Exact dimer ground states of a spin-½ chain with two dimers per cell

Each cell n ∈ ℤ has spins aₙ, bₙ, cₙ and dₙ of length ½ (ħ = 1), in that order. With Tₙ = aₙ + bₙ and Uₙ = cₙ + dₙ,

H = D + λV, D = Σₙ [0.5 Tₙ² + 0.5 Uₙ²], V = Σₙ [dₙ·Tₙ₊₁ + 2 cₙ·Tₙ + aₙ·Uₙ].

Singlets on these dimers have energy 0. Bracket the range −λ₋ ≤ λ ≤ λ₊ in which no state is lower.

Bounds are rounded outwards (lower ones down, upper ones up). Percentages come from the printed bounds.

If C is a spin, or a sum of spins, outside a dimer of total spin T, and has length at most ℓ, then −r T²/2 ≤ C·T ≤ ℓ T²/2, with r = 1 for ℓ = ½ and ℓ + 1 otherwise, the triplet being the worst case. H ≥ 0 as long as each dimer's term in D pays for its terms in λV.

For λ > 0, the terms of V, grouped by dimer, obey (dₙ₋₁ + cₙ)·Tₙ + cₙ·Tₙ ≥ −(2 + 1) Tₙ²/2 and aₙ·Uₙ ≥ −Uₙ²/2, so λ₊ ≥ 1/3. H is also the sum of the translates of

0.5 T₂² + 0.5 U₂² + λ[d₁·T₂ + 2 c₂·T₂ + a₂·U₂],

which on d₁…d₂ first turns negative at |λ| = 0.4622 for total spin ½ and 0.7237 for 3/2 (and no sooner for any other), so λ₊ ≥ 0.462.

Any state with ⟨λV⟩ < 0 wins once |λ| > ⟨D⟩/|⟨V⟩|. Trial states that gained little or nothing are left out. As a product state that repeats every cell, couple a₁ with c₁ to a singlet, so that ⟨a₁·c₁⟩ = −3/4; likewise d₁ with b₂. Per cell this has ⟨D⟩ = 3/2 and ⟨V⟩ = −3, so λ₊ ≤ 1/2. Matrix-product states of bond dimension χ give λ₊ ≤ 1.6259/3.4319 ≤ 0.4738 (χ = 4) and 1.5428/3.2747 ≤ 0.4712 (χ = 8). Sharing each term among its copies in a cluster, equally or optimally, gives these lower bounds on λ₊:

best cluster tried of each length | equal shares | optimized | short of 0.4712 by | time
d₁…d₂ | 0.4622 | 0.4622 | 1.9% | 0.02 s
c₁…d₂ | 0.443 | 0.4680 | 0.68% | 0.02 s
d₁…b₃ | 0.354 | 0.4690 | 0.47% | 0.03 s
c₁…b₃ | 0.313 | 0.4690 | 0.47% | 0.04 s
d₁…d₃ | 0.4622 | 0.4703 | 0.19% | 0.08 s
a₁…b₃ | 0.425 | 0.4706 | 0.13% | 0.2 s
d₁…b₄ | 0.397 | 0.4707 | 0.11% | 0.6 s
a₁…d₃ | 0.457 | 0.4709 | 0.064% | 4 s

So 0.4709 ≤ λ₊ ≤ 0.4712. The lower bound comes from the row a₁…d₃, and the upper from the state with χ = 8, by separate certificates that are not printed.

For λ < 0, the terms of −V, grouped by dimer, obey −(dₙ₋₁ + cₙ)·Tₙ − cₙ·Tₙ ≥ −(1 + 1/2) Tₙ²/2 and −aₙ·Uₙ ≥ −(1/2) Uₙ²/2, so λ₋ ≥ 2/3. H is also the sum of the translates of

0.35 T₂² + 0.15 T₃² + 0.5 U₂² + λ[0.2 d₁·T₂ + 0.8 d₂·T₃ + 2 c₂·T₂ + a₂·U₂],

which on d₁…b₃ first turns negative at |λ| = 0.8816 for total spin ½, 0.8801 for 3/2, 0.9274 for 5/2 and 1.0000 for 7/2, so λ₋ ≥ 0.88.

As a product state that repeats every cell, point a₁, b₁, c₁, d₁ up. Per cell this has ⟨D⟩ = 2 and ⟨V⟩ = 2, so λ₋ ≤ 1. The best state of a finite run, with singlets elsewhere, gives λ₋ ≤ 0.9674 on a₁…d₂ (total spin 1), 0.9322 on c₁…d₃ (1) and 0.9238 on a₁…d₃ (1). Matrix-product states give λ₋ ≤ 1.3497/1.4860 ≤ 0.9083 (χ = 4), 1.1962/1.3357 ≤ 0.8956 (χ = 8) and 1.1381/1.2766 ≤ 0.8916 (χ = 16). The shares printed above for d₁…b₃ are rounded, so its optimized bound below is higher. Clusters give these lower bounds on λ₋:

best cluster tried of each length | equal shares | optimized | short of 0.8916 by | time
d₁…d₂ | 0.852 | 0.852 | 4.4% | 0.01 s
a₁…b₂ | 0.767 | 0.875 | 1.9% | 0.02 s
d₁…b₃ | 0.606 | 0.881 | 1.2% | 0.02 s
d₁…c₃ | 0.824 | 0.8839 | 0.86% | 0.03 s
d₁…d₃ | 0.852 | 0.8858 | 0.65% | 0.1 s
d₁…a₄ | 0.852 | 0.8858 | 0.65% | 0.2 s
d₁…b₄ | 0.702 | 0.8870 | 0.52% | 0.5 s
d₁…c₄ | 0.816 | 0.8881 | 0.39% | 4 s

So 0.8881 ≤ λ₋ ≤ 0.8916. The lower bound comes from the row d₁…c₄, and the upper from the state with χ = 16, by separate certificates that are not printed.